# A lower bound on the energy of every unrestricted Hartree–Fock determinant with a given spin projection: 6 electrons in 5 orbitals of pyrrolidine with its N–H12 bond stretched to 1.15 Å

Pyrrolidine (C₄H₉N, SMILES C1CCNC1, with its heavy atoms numbered from the left), with its N–H12 bond stretched from 1.02 to 1.15 Å. Bond lengths in Å: C2–C3 1.54. We keep 6 electrons in 5 localized RHF/6-31G orbitals, and freeze the other 34. Filled in the mean field: 1 = σ(C2–C3), 2 = σ(N–H12), 3 = sp(N). Empty: 4 = σ*(N–H12), 5 = σ*(C2–C3).

H = Σ h_pq E_pq + ½ Σ (pq|rs) (E_pq E_rs − δ_qr E_ps), where E_pq = a†_p↑ a_q↑ + a†_p↓ a_q↓. It is defined by these rounded integrals, in units of 10 millihartree, with h_pq = h_qp and (pq|rs) = (qp|rs) = (rs|pq). Any others are zero.
h11 = −237, h22 = −285, h33 = −267, h44 = −205, h55 = −148, h12 = −1, h13 = 7, h15 = 13, h23 = −14, h24 = −36, h25 = −1, h34 = −4, h35 = 6
(11|11) = 68, (11|22) = 25, (11|33) = 25, (11|44) = 24, (11|55) = 62, (22|22) = 69, (22|33) = 50, (22|44) = 64, (22|55) = 25, (33|33) = 73, (33|44) = 50, (33|55) = 26, (44|44) = 64, (44|55) = 24, (55|55) = 61
(15|15) = 15, (23|23) = 3, (24|24) = 18, (34|34) = 3, (35|35) = 1
(11|23) = −1, (11|24) = 3, (11|34) = −1, (11|35) = 3, (22|15) = −3, (22|23) = 2, (22|24) = 4, (22|25) = 1, (22|34) = 3, (22|35) = −3, (33|15) = −4, (33|23) = 3, (33|24) = 15, (33|34) = 1, (33|35) = −5, (44|15) = −3, (44|23) = 2, (44|24) = 2, (44|34) = 2, (44|35) = −3, (55|23) = −1, (55|24) = 3, (55|34) = −1, (55|35) = 3
(13|15) = 1, (15|24) = −1, (23|24) = 1, (23|34) = 3, (23|35) = −1, (24|35) = −1

Proved bounds are rounded outwards, and the gaps between them come from the printed numbers. Means, estimates and other approximate numbers below are rounded one at a time, so a list of them can miss its exact total in the last digit, and one that shows as zero may just be small.

Let E be the lowest energy of any single determinant with three up and three down electrons, whose orbitals are real combinations of these and may differ between the spins. A self-consistent field calculation finds only a stationary point. The aim is to prove how far below it the global minimum can be.

## The energy as a quadratic polynomial

A determinant is described by a density matrix γ for each spin, which is symmetric, has γ² = γ, and has the number of electrons as its trace. The mean-field determinant |22200⟩ has the energy −974. If δ↑ and δ↓ are the changes in γ from it, and δ is their sum, the energy changes by exactly
Σ_σ tr F_σ δ_σ + ½ Σ (pq|rs) δ_pq δ_rs − ½ Σ_σ Σ (pr|qs) δ_σpq δ_σrs.
Its Fock matrix F_σpq = h_pq + Σ (pq|rs)(γ↑ + γ↓)_rs − Σ (pr|qs) γ_σrs is
for both spins: F11 = −69, F22 = −69, F33 = −47, F44 = 50, F55 = 62, F12 = −1, F13 = 7, F15 = −1, F23 = −11, F24 = 1, F25 = 1
The exchange term makes this polynomial non-convex. But we may add Σ_σ tr Λ_σ (γ_σ² − γ_σ) for any symmetric matrices Λ, as that is zero for every determinant. It adds tr Λ δ² to the quadratic part. If that makes it positive definite, completing the square gives a lower bound. We settle for the first such bound that comes within 2 millihartree of our upper bound, if one does.

## The natural multipliers

To cancel the linear terms among the filled orbitals and among the empty ones, take Λ = γ (μ − F) γ + (1 − γ)(F − μ)(1 − γ), where μ is free because the trace of δ_σ is zero. That leaves only the elements of F between filled and empty orbitals, which vanish at a stationary point. Choose μ to make the quadratic part as positive as possible:
for both spins, μ = 6: Λ11 = 75, Λ22 = 75, Λ33 = 53, Λ44 = 44, Λ55 = 56, Λ12 = 1, Λ13 = −7, Λ23 = 11

Two kinds of change are most likely to make the quadratic part negative, because they move the two spins oppositely and so cost no Coulomb energy. Let Δ = F_aa − F_ii, averaged over the spins that move. Rotating a filled orbital i towards an empty one a, with δ↑_ia = −δ↓_ia = x, gives 2x² (Δ − (ii|aa) − (ia|ia)). Moving occupation, with δ↑_aa = −δ↑_ii = −δ↓_aa = δ↓_ii = x, gives 2x² (Δ − ½ (ii|ii) − ½ (aa|aa) + (ia|ia)).

| i → a | Δ | bracket for rotating | bracket for moving occupation |
| --- | --- | --- | --- |
| 1 → 4 | 119 | 95 | 53 |
| 1 → 5 | 131 | 54 | 81.5 |
| 2 → 4 | 119 | 37 | 70.5 |
| 2 → 5 | 131 | 106 | 66 |
| 3 → 4 | 97 | 44 | 31.5 |
| 3 → 5 | 109 | 82 | 43 |

An exact Cholesky factorization shows that the quadratic part is positive definite on traceless δ↑ and δ↓. Its lowest eigenvalue, for tr δ↑² + tr δ↓² = 1, is about 13. Completing the square on the linear terms that remain puts the polynomial's minimum at most 0.06 below −974, so E ≥ −974.06.

Going downhill numerically from 40 random starts gets only about 0.055 below the mean field, so we keep the mean-field determinant.

## What correlation adds

Let E′ be the lowest energy of any state of 6 electrons.

H is small enough to diagonalize numerically, so we use the ground state and its energy to choose a short trial state, allowing up to six configurations and 20 determinants in all. For an upper bound, mix these configurations, where |22200⟩ means a†_1↑ a†_1↓ a†_2↑ a†_2↓ a†_3↑ a†_3↓ acting on the vacuum, and so on:
φ1 = |22200⟩
φ2 = |20220⟩
φ3 = |02202⟩
The determinant |22200⟩ has the energy −2·237 − 2·285 − 2·267 + 68 + 69 + 73 + 4·25 + 4·25 + 4·50 − 2·3 = −974. By the Slater–Condon rules, the lower triangle of ⟨φi|H + 974|φj⟩ is
φ1: 0
φ2: 18, 151
φ3: 15, 0, 173
Take ψ′ = 10 φ1 − φ2 − φ3. Then ⟨ψ′|H + 974|ψ′⟩ = −336 and ⟨ψ′|ψ′⟩ = 102, so E′ ≤ −974 − 336/102 ≤ −977.29.

So no such determinant comes within 3.23 of the true energy.

## Result

So −974.06 ≤ E ≤ −974.00 is proved for this Hamiltonian. No such determinant is more than 0.06 below the mean-field one.

# The same method for 6 electrons in 5 orbitals of pyrrolidine with its N–H12 bond stretched to 1.60 Å

Pyrrolidine (C₄H₉N, SMILES C1CCNC1, with its heavy atoms numbered from the left), with its N–H12 bond stretched from 1.02 to 1.60 Å. Bond lengths in Å: C2–C3 1.54. We keep 6 electrons in 5 localized RHF/6-31G orbitals, and freeze the other 34. Filled in the mean field: 1 = σ(C2–C3), 2 = σ(N–H12), 3 = sp(N). Empty: 4 = σ*(N–H12), 5 = σ*(C2–C3).

H = Σ h_pq E_pq + ½ Σ (pq|rs) (E_pq E_rs − δ_qr E_ps), where E_pq = a†_p↑ a_q↑ + a†_p↓ a_q↓. It is defined by these rounded integrals, in units of 10 millihartree, with h_pq = h_qp and (pq|rs) = (qp|rs) = (rs|pq). Any others are zero.
h11 = −234, h22 = −233, h33 = −263, h44 = −205, h55 = −145, h12 = −1, h13 = 7, h14 = −1, h15 = 13, h23 = −12, h24 = −40, h25 = −1, h34 = −5, h35 = 5
(11|11) = 68, (11|22) = 23, (11|33) = 25, (11|44) = 23, (11|55) = 62, (22|22) = 53, (22|33) = 44, (22|44) = 53, (22|55) = 23, (33|33) = 76, (33|44) = 48, (33|55) = 26, (44|44) = 57, (44|55) = 23, (55|55) = 61
(15|15) = 15, (23|23) = 3, (24|24) = 18, (34|34) = 4, (35|35) = 1
(11|12) = −1, (11|14) = −1, (11|23) = −1, (11|24) = 4, (11|34) = −1, (11|35) = 3, (22|15) = −2, (22|23) = 3, (22|24) = 2, (22|25) = 1, (22|34) = 3, (22|35) = −2, (33|15) = −4, (33|23) = 1, (33|24) = 17, (33|34) = 1, (33|35) = −5, (44|15) = −3, (44|23) = 2, (44|24) = 3, (44|25) = 1, (44|34) = 2, (44|35) = −3, (55|14) = −1, (55|23) = −1, (55|24) = 4, (55|34) = −1, (55|35) = 3
(13|15) = 1, (15|24) = −1, (23|34) = 3, (24|35) = −1

Let E be the lowest energy of any single determinant with three up and three down electrons, whose orbitals are real combinations of these and may differ between the spins.

## The energy as a quadratic polynomial

The mean-field determinant |22200⟩ has the energy −901.
Its Fock matrix F_σpq = h_pq + Σ (pq|rs)(γ↑ + γ↓)_rs − Σ (pr|qs) γ_σrs is
for both spins: F11 = −70, F22 = −49, F33 = −52, F44 = 21, F55 = 61, F12 = −2, F13 = 7, F14 = −2, F15 = 1, F23 = −10, F24 = 1, F35 = 1

## The natural multipliers

Choose μ to make the quadratic part as positive as possible:
for both spins, μ = −1: Λ11 = 69, Λ22 = 48, Λ33 = 51, Λ44 = 22, Λ55 = 62, Λ12 = 2, Λ13 = −7, Λ23 = 10

| i → a | Δ | bracket for rotating | bracket for moving occupation |
| --- | --- | --- | --- |
| 1 → 4 | 91 | 68 | 28.5 |
| 1 → 5 | 131 | 54 | 81.5 |
| 2 → 4 | 70 | −1 | 33 |
| 2 → 5 | 110 | 87 | 53 |
| 3 → 4 | 73 | 21 | 10.5 |
| 3 → 5 | 113 | 86 | 45.5 |

Here the quadratic part isn't positive. Its lowest eigenvalue, for tr δ↑² + tr δ↓² = 1, is about −2.4. For example, with the nonzero elements
δ↑24 = 1, δ↓24 = −1
it is −2. Either there is a lower determinant, or these multipliers are too weak to show that there isn't.

## A lower determinant

Going downhill numerically from 40 random starts, and keeping the lowest result, leads to these orbitals, as unnormalized combinations of orbitals 1 to 5:
for spin up: (1, 0, 0, 0.05, −0.01), (0, 1, 0, −0.25, 0) and (0, 0, 1, 0.11, −0.01)
for spin down: (1, 0, 0, 0.02, −0.01), (0, 1, 0, 0.21, 0) and (0, 0, 1, −0.06, −0.01)
Its occupations are about (2.00, 1.90, 1.99, 0.12, 0.00), and its mean of S² is about 0.21. Evaluating its energy exactly gives E ≤ −901.41, which is about 0.41 below the mean field.

Its Fock matrix, which the working uses unrounded, has these elements, apart from any that round to zero:
for spin up: F11 = −70.5, F22 = −45.7, F33 = −50.7, F44 = 20, F55 = 60.3, F12 = −2.5, F13 = 7.1, F14 = −3.1, F15 = 1.1, F23 = −11.9, F24 = 16, F25 = 0.3, F34 = −5, F35 = 1.1, F45 = 0.7
for spin down: F11 = −70.7, F22 = −47.7, F33 = −53.5, F44 = 19.2, F55 = 60.2, F12 = −2, F13 = 6.9, F14 = −2.4, F15 = 1.1, F23 = −9.5, F24 = −14.4, F34 = 2.8, F35 = 1.2, F45 = −0.3

With the same rule for Λ about this determinant, the best choice is μ = −8 for spin up and μ = −4 for spin down.

The quadratic part's lowest eigenvalue is then about −0.47, which isn't enough.

## Using the limits on the occupations

So far nothing says directly that each occupation lies between 0 and 1. The term (pp|pp) δ↑_pp δ↓_pp can then be negative even for a filled or an empty orbital, by taking one spin's occupation outside that range. But γ↑_pp γ↓_pp and (1 − γ↑_pp)(1 − γ↓_pp) are nonnegative, so we may subtract multiples of them, which cancels part of that term. Tuning for the most positive quadratic part, with a penalty on large multiples, and then rounding, subtract
4(1 − γ↑33)(1 − γ↓33)

With the same rule for Λ about this determinant, the best choice is μ = −9 for spin up and μ = −5 for spin down.

The quadratic part's lowest eigenvalue is then about −0.43, which isn't enough.

## Tuning all the multipliers

Large enough multipliers always make the quadratic part positive, but they leave a linear term, and completing the square then costs something. Tuning all the multipliers numerically for the best bound, with a safety margin so that the quadratic part stays positive when they are rounded, gives
for spin up: Λ11 = 60.7, Λ22 = 41.1, Λ33 = 42.8, Λ44 = 33.2, Λ55 = 70.3, Λ12 = 2.4, Λ13 = −7, Λ14 = 0.3, Λ15 = 0.1, Λ23 = 9.2, Λ24 = −0.4, Λ34 = −2.6, Λ35 = 0.3, Λ45 = −0.2
for spin down: Λ11 = 66, Λ22 = 46.5, Λ33 = 46.9, Λ44 = 27.9, Λ55 = 65, Λ12 = 1.9, Λ13 = −7, Λ14 = 1.6, Λ15 = 0.1, Λ23 = 9.3, Λ24 = 1.6, Λ34 = −2.8, Λ35 = 0.2, Λ45 = 0.6
with no products of occupations subtracted.

An exact Cholesky factorization shows that the quadratic part is positive definite on traceless δ↑ and δ↓. Its lowest eigenvalue, for tr δ↑² + tr δ↓² = 1, is about 0.16. Completing the square on the linear terms that remain puts the polynomial's minimum at most 0.14 below −901.41, so E ≥ −901.55.

## What correlation adds

Let E′ be the lowest energy of any state of 6 electrons.

H is small enough to diagonalize numerically, so we use the ground state and its energy to choose a short trial state, allowing up to six configurations and 20 determinants in all. For an upper bound, mix these configurations, where |2↑↓20⟩ means a†_1↑ a†_1↓ a†_2↑ a†_3↓ a†_4↑ a†_4↓ acting on the vacuum, and so on:
φ1 = |22200⟩
φ2 = |20220⟩
φ3 = |02202⟩
φ4 = |2↑↓20⟩ − |2↓↑20⟩
The determinant |22200⟩ has the energy −2·234 − 2·233 − 2·263 + 68 + 53 + 76 + 4·23 + 4·25 + 4·44 − 2·3 = −901. By the Slater–Condon rules, the lower triangle of ⟨φi|H + 901|φj⟩ is
φ1: 0
φ2: 18, 74
φ3: 15, 0, 173
φ4: 0, −18, 0, 134
Take ψ′ = 20 φ1 − 5 φ2 − 2 φ3 − φ4. Then ⟨ψ′|H + 901|ψ′⟩ = −2304 and ⟨ψ′|ψ′⟩ = 431, so E′ ≤ −901 − 2304/431 ≤ −906.34.

So no such determinant comes within 4.79 of the true energy.

## Result

So −901.55 ≤ E ≤ −901.41 is proved for this Hamiltonian. No such determinant is more than 0.14 below the one that was found.

# The same method for 6 electrons in 5 orbitals of pyrrolidine with its N–H12 bond stretched to 2.25 Å

Pyrrolidine (C₄H₉N, SMILES C1CCNC1, with its heavy atoms numbered from the left), with its N–H12 bond stretched from 1.02 to 2.25 Å. Bond lengths in Å: C2–C3 1.55. We keep 6 electrons in 5 localized RHF/6-31G orbitals, and freeze the other 34. Filled in the mean field: 1 = σ(C2–C3), 2 = σ(N–H12), 3 = sp(N). Empty: 4 = σ*(N–H12), 5 = σ*(C2–C3).

H = Σ h_pq E_pq + ½ Σ (pq|rs) (E_pq E_rs − δ_qr E_ps), where E_pq = a†_p↑ a_q↑ + a†_p↓ a_q↓. It is defined by these rounded integrals, in units of 10 millihartree, with h_pq = h_qp and (pq|rs) = (qp|rs) = (rs|pq). Any others are zero.
h11 = −230, h22 = −190, h33 = −257, h44 = −198, h55 = −141, h12 = −2, h13 = 6, h14 = −1, h15 = 12, h23 = −6, h24 = −42, h34 = −4, h35 = 4
(11|11) = 68, (11|22) = 21, (11|33) = 24, (11|44) = 23, (11|55) = 62, (22|22) = 42, (22|33) = 38, (22|44) = 44, (22|55) = 21, (33|33) = 78, (33|44) = 48, (33|55) = 25, (44|44) = 50, (44|55) = 23, (55|55) = 61
(15|15) = 15, (23|23) = 3, (24|24) = 18, (34|34) = 5, (35|35) = 1
(11|12) = −1, (11|14) = −2, (11|24) = 5, (11|25) = −1, (11|35) = 3, (11|45) = 1, (22|14) = 1, (22|15) = −2, (22|23) = 2, (22|24) = −1, (22|25) = 1, (22|34) = 2, (22|35) = −1, (33|12) = 1, (33|14) = 1, (33|15) = −4, (33|24) = 19, (33|35) = −5, (33|45) = 1, (44|12) = 1, (44|14) = 1, (44|15) = −3, (44|23) = 1, (44|24) = 5, (44|25) = 1, (44|34) = 2, (44|35) = −2, (55|12) = −1, (55|14) = −1, (55|24) = 5, (55|25) = −1, (55|35) = 2, (55|45) = 1
(12|24) = 1, (13|15) = 1, (15|24) = −1, (15|45) = −1, (23|34) = 4, (24|35) = −1, (24|45) = 1

Let E be the lowest energy of any single determinant with three up and three down electrons, whose orbitals are real combinations of these and may differ between the spins.

## The energy as a quadratic polynomial

The mean-field determinant |22200⟩ has the energy −840.
Its Fock matrix F_σpq = h_pq + Σ (pq|rs)(γ↑ + γ↓)_rs − Σ (pr|qs) γ_σrs is
for both spins: F11 = −72, F22 = −33, F33 = −58, F44 = 9, F55 = 59, F12 = −1, F13 = 6, F23 = −4, F24 = 1, F25 = −1, F35 = 2, F45 = 4

## The natural multipliers

Choose μ to make the quadratic part as positive as possible:
for both spins, μ = −12: Λ11 = 60, Λ22 = 21, Λ33 = 46, Λ44 = 21, Λ55 = 71, Λ12 = 1, Λ13 = −6, Λ23 = 4, Λ45 = 4

| i → a | Δ | bracket for rotating | bracket for moving occupation |
| --- | --- | --- | --- |
| 1 → 4 | 81 | 58 | 22 |
| 1 → 5 | 131 | 54 | 81.5 |
| 2 → 4 | 42 | −20 | 14 |
| 2 → 5 | 92 | 71 | 40.5 |
| 3 → 4 | 67 | 14 | 8 |
| 3 → 5 | 117 | 91 | 48.5 |

Here the quadratic part isn't positive. Its lowest eigenvalue, for tr δ↑² + tr δ↓² = 1, is about −11. For example, with the nonzero elements
δ↑24 = 1, δ↓24 = −1
it is −40. Either there is a lower determinant, or these multipliers are too weak to show that there isn't.

## A lower determinant

Going downhill numerically from 40 random starts, and keeping the lowest result, leads to these orbitals, as unnormalized combinations of orbitals 1 to 5:
for spin up: (1, 0, 0, 0, 0), (0, 1, 0, −0.58, 0.04) and (0, 0, 1, 0.11, −0.02)
for spin down: (1, 0, 0, −0.01, 0), (0, 1, 0, 0.65, −0.01) and (0, 0, 1, −0.06, −0.01)
Its occupations are about (2.00, 1.45, 1.99, 0.56, 0.00), and its mean of S² is about 0.80. Evaluating its energy exactly gives E ≤ −845.75, which is about 5.75 below the mean field.

Its Fock matrix, which the working uses unrounded, has these elements, apart from any that round to zero:
for spin up: F11 = −70.8, F22 = −26.6, F33 = −48.3, F44 = 8.5, F55 = 60.3, F12 = 0.5, F13 = 5.8, F14 = 0.4, F15 = −0.5, F23 = −6.2, F24 = 30.1, F25 = −1.4, F34 = −4.5, F35 = 1.7, F45 = 5.4
for spin down: F11 = −70.8, F22 = −23.5, F33 = −55.9, F44 = −1, F55 = 60.2, F12 = −1.4, F13 = 6, F14 = −0.3, F15 = −0.5, F23 = −4.3, F24 = −25, F25 = −0.8, F34 = 1.6, F35 = 1.7, F45 = 3.2

With the same rule for Λ about this determinant, the best choice is μ = −4 for spin up and μ = −8 for spin down.

The quadratic part's lowest eigenvalue is then about −1.1, which isn't enough.

## Using the limits on the occupations

Tuning for the most positive quadratic part, with a penalty on large multiples, finds no product of occupations worth subtracting here.

## Tuning all the multipliers

Tuning all the multipliers numerically for the best bound, with a safety margin so that the quadratic part stays positive when they are rounded, gives
for spin up: Λ11 = 63.9, Λ22 = 37.5, Λ33 = 47.7, Λ44 = 24.8, Λ55 = 67.1, Λ12 = 0.7, Λ13 = −5.9, Λ14 = 1.3, Λ15 = 0.1, Λ23 = 3.3, Λ24 = 2.2, Λ25 = 0.7, Λ34 = −0.2, Λ35 = 0.1, Λ45 = 4.1
for spin down: Λ11 = 64.3, Λ22 = 39.8, Λ33 = 47, Λ44 = 25.9, Λ55 = 66.8, Λ12 = 0.8, Λ13 = −6, Λ14 = 1.3, Λ15 = 0.1, Λ23 = 3.1, Λ24 = 0.7, Λ25 = 0.5, Λ34 = 0.2, Λ35 = 0.4, Λ45 = 4.1
and, in place of any earlier ones, the nonnegative products to subtract are 89.2(1 − γ↑11)(1 − γ↓11) + 63.8(1 − γ↑33)(1 − γ↓33) + 73.9 γ↑55 γ↓55.

An exact Cholesky factorization shows that the quadratic part is positive definite on traceless δ↑ and δ↓. Its lowest eigenvalue, for tr δ↑² + tr δ↓² = 1, is about 0.16. Completing the square on the linear terms that remain puts the polynomial's minimum at most 0.88 below −845.75, so E ≥ −846.63.

That leaves room for a lower determinant, so we try 260 more random starts, but they do no better than the first 40.

## What correlation adds

Let E′ be the lowest energy of any state of 6 electrons.

H is small enough to diagonalize numerically, so we use the ground state and its energy to choose a short trial state, allowing up to six configurations and 20 determinants in all. For an upper bound, mix these configurations, where |2↑2↓0⟩ means a†_1↑ a†_1↓ a†_2↑ a†_3↑ a†_3↓ a†_4↓ acting on the vacuum, and so on:
φ1 = |22200⟩
φ2 = |20220⟩
φ3 = |02202⟩
φ4 = |00222⟩
φ5 = |2↑2↓0⟩ − |2↓2↑0⟩
φ6 = |22020⟩
The determinant |22200⟩ has the energy −2·230 − 2·190 − 2·257 + 68 + 42 + 78 + 4·21 + 4·24 + 4·38 − 2·3 = −840. By the Slater–Condon rules, the lower triangle of ⟨φi|H + 840|φj⟩ is
φ1: 0
φ2: 18, 36
φ3: 15, 0, 173
φ4: 0, 15, 18, 209
φ5: 2, 14, 0, 0, 68
φ6: 5, 3, 0, 0, −8, 80
Take ψ′ = 50 φ1 − 21 φ2 − 4 φ3 + 2 φ4 + 2 φ5 − 2 φ6. Then ⟨ψ′|H + 840|ψ′⟩ = −26736 and ⟨ψ′|ψ′⟩ = 2973, so E′ ≤ −840 − 26736/2973 ≤ −848.99.

So no such determinant comes within 2.36 of the true energy.

## Result

So −846.63 ≤ E ≤ −845.75 is proved for this Hamiltonian. No such determinant is more than 0.88 below the one that was found.

# The same method for 4 electrons in 5 orbitals of carbonyl ylide with its C1–O and O–C3 bonds stretched to 1.80 Å

Carbonyl ylide (C₂H₄O, SMILES C=[O+][CH2-], with its heavy atoms numbered from the left), with its C1–O and O–C3 bonds stretched from 1.29 to 1.80 Å. We keep 4 electrons in 5 localized RHF/def2-SVP orbitals, and freeze the other 20. Filled in the mean field: 1 = σ(C1–O–C3), 2 = p(C1) − p(C3). Empty: 3 = π*(C1–O–C3), 4 = σ*(C1–O), 5 = σ*(O–C3).

H = Σ h_pq E_pq + ½ Σ (pq|rs) (E_pq E_rs − δ_qr E_ps), where E_pq = a†_p↑ a_q↑ + a†_p↓ a_q↓. It is defined by these rounded integrals, in units of 5 millihartree, with h_pq = h_qp and (pq|rs) = (qp|rs) = (rs|pq). Any others are zero.
h11 = −343, h22 = −233, h33 = −252, h44 = −247, h55 = −247, h14 = 8, h15 = 8, h45 = 11
(11|11) = 111, (11|22) = 60, (11|33) = 74, (11|44) = 94, (11|55) = 94, (22|22) = 68, (22|33) = 69, (22|44) = 66, (22|55) = 66, (33|33) = 76, (33|44) = 76, (33|55) = 76, (44|44) = 120, (44|55) = 62, (55|55) = 120
(12|12) = 2, (13|13) = 2, (14|14) = 22, (15|15) = 22, (23|23) = 32, (24|24) = 3, (25|25) = 3, (34|34) = 4, (35|35) = 4, (45|45) = 2
(11|14) = −17, (11|15) = −17, (11|45) = 6, (22|14) = 5, (22|15) = 5, (22|45) = −1, (33|14) = −1, (33|15) = −1, (33|45) = 1, (44|14) = 6, (44|15) = −18, (44|23) = 25, (44|45) = 3, (55|14) = −18, (55|15) = 6, (55|23) = −25, (55|45) = 3
(12|24) = 1, (12|25) = 1, (12|34) = 2, (12|35) = −2, (13|24) = 1, (13|25) = −1, (14|15) = 7, (14|23) = 12, (14|45) = −4, (15|23) = −12, (15|45) = −4, (24|34) = 3, (25|35) = −3

Let E be the lowest energy of any single determinant with two up and two down electrons, whose orbitals are real combinations of these and may differ between the spins.

## The energy as a quadratic polynomial

The mean-field determinant |22000⟩ has the energy −737.
Its Fock matrix F_σpq = h_pq + Σ (pq|rs)(γ↑ + γ↓)_rs − Σ (pr|qs) γ_σrs is
for both spins: F11 = −114, F22 = −47, F33 = 0, F44 = 48, F55 = 48, F45 = 14

## The natural multipliers

Choose μ to make the quadratic part as positive as possible:
for both spins, μ = −52: Λ11 = 62, Λ22 = −5, Λ33 = 52, Λ44 = 100, Λ55 = 100, Λ45 = 14

| i → a | Δ | bracket for rotating | bracket for moving occupation |
| --- | --- | --- | --- |
| 1 → 3 | 114 | 38 | 22.5 |
| 1 → 4 | 162 | 46 | 68.5 |
| 1 → 5 | 162 | 46 | 68.5 |
| 2 → 3 | 47 | −54 | 7 |
| 2 → 4 | 95 | 26 | 4 |
| 2 → 5 | 95 | 26 | 4 |

Here the quadratic part isn't positive. Its lowest eigenvalue, for tr δ↑² + tr δ↓² = 1, is about −27. For example, with the nonzero elements
δ↑23 = 1, δ↓23 = −1
it is −108. Either there is a lower determinant, or these multipliers are too weak to show that there isn't.

## A lower determinant

Going downhill numerically from 40 random starts, and keeping the lowest result, leads to these orbitals, as unnormalized combinations of orbitals 1 to 5:
for spin up: (1, 0, 0, 0.07, −0.01) and (0, 1, 0.84, 0, 0)
for spin down: (1, 0, 0, −0.01, 0.07) and (0, 1, −0.84, 0, 0)
Its occupations are about (1.99, 1.17, 0.83, 0.00, 0.00), and its mean of S² is about 0.98. Evaluating its energy exactly gives E ≤ −759.50, which is about 22.50 below the mean field.

Its Fock matrix, which the working uses unrounded, has these elements, apart from any that round to zero:
for spin up: F11 = −104.2, F22 = −30.1, F33 = −12.6, F44 = 50, F55 = 58.1, F14 = −10.5, F15 = 0.7, F23 = −50, F45 = 16
for spin down: F11 = −104.2, F22 = −30.1, F33 = −12.6, F44 = 58.1, F55 = 50, F14 = 0.7, F15 = −10.5, F23 = 50, F45 = 16

With the same rule for Λ about this determinant, the best choice is μ = −23 for spin up and μ = −23 for spin down.

The quadratic part's lowest eigenvalue is then about −0.82, which isn't enough.

## Using the limits on the occupations

Tuning for the most positive quadratic part, with a penalty on large multiples, and then rounding, subtract
2 γ↑44 γ↓44 + 2 γ↑55 γ↓55

With the same rule for Λ about this determinant, the best choice is μ = −23 for spin up and μ = −23 for spin down.

The quadratic part's lowest eigenvalue is then about −0.77, which isn't enough.

## Tuning all the multipliers

Tuning all the multipliers numerically for the best bound, with a safety margin so that the quadratic part stays positive when they are rounded, gives
for spin up: Λ11 = 82.7, Λ22 = 50.5, Λ33 = 52.3, Λ44 = 79.9, Λ55 = 73, Λ14 = 0.8, Λ15 = −1.1, Λ23 = 0.6, Λ45 = 16
for spin down: Λ11 = 82.7, Λ22 = 50.5, Λ33 = 52.3, Λ44 = 73, Λ55 = 79.9, Λ14 = −1.1, Λ15 = 0.8, Λ23 = −0.6, Λ45 = 16
and, in place of any earlier ones, the nonnegative products to subtract are 51.7 γ↑44 γ↓44 + 50.5 γ↑55 γ↓55.

An exact Cholesky factorization shows that the quadratic part is positive definite on traceless δ↑ and δ↓. Its lowest eigenvalue, for tr δ↑² + tr δ↓² = 1, is about 0.32. Completing the square on the linear terms that remain puts the polynomial's minimum at most 1.19 below −759.5, so E ≥ −760.69.

That leaves room for a lower determinant, so we try 260 more random starts, but they do no better than the first 40.

## What correlation adds

Let E′ be the lowest energy of any state of 4 electrons.

H is small enough to diagonalize numerically, so we use the ground state and its energy to choose a short trial state, allowing up to six configurations and 20 determinants in all. For an upper bound, mix these configurations, where |↑020↓⟩ means a†_1↑ a†_3↑ a†_3↓ a†_5↓ acting on the vacuum, and so on:
φ1 = |22000⟩
φ2 = |20200⟩
φ3 = |02020⟩ + |02002⟩
φ4 = |00220⟩ + |00202⟩
φ5 = |↑02↓0⟩ − |↓02↑0⟩ + |↑020↓⟩ − |↓020↑⟩
φ6 = |↑↓↑↓0⟩ − |↑↓↓↑0⟩ − |↓↑↑↓0⟩ + |↓↑↓↑0⟩ − |↑↓↑0↓⟩ + |↑↓↓0↑⟩ + |↓↑↑0↓⟩ − |↓↑↓0↑⟩
The determinant |22000⟩ has the energy −2·343 − 2·233 + 111 + 68 + 4·60 − 2·2 = −737. By the Slater–Condon rules, the lower triangle of ⟨φi|H + 737|φj⟩ is
φ1: 0
φ2: 32, 26
φ3: 44, 0, 450
φ4: 0, 44, 64, 466
φ5: 0, −44, 0, 32, 620
φ6: −52, −32, −32, −52, −76, 512
Take ψ′ = 50 φ1 − 33 φ2 − 5 φ3 + 4 φ4 − 2 φ5 + 2 φ6. Then ⟨ψ′|H + 737|ψ′⟩ = −102308 and ⟨ψ′|ψ′⟩ = 3719, so E′ ≤ −737 − 102308/3719 ≤ −764.50.

So no such determinant comes within 3.81 of the true energy.

## Result

So −760.69 ≤ E ≤ −759.50 is proved for this Hamiltonian. No such determinant is more than 1.19 below the one that was found.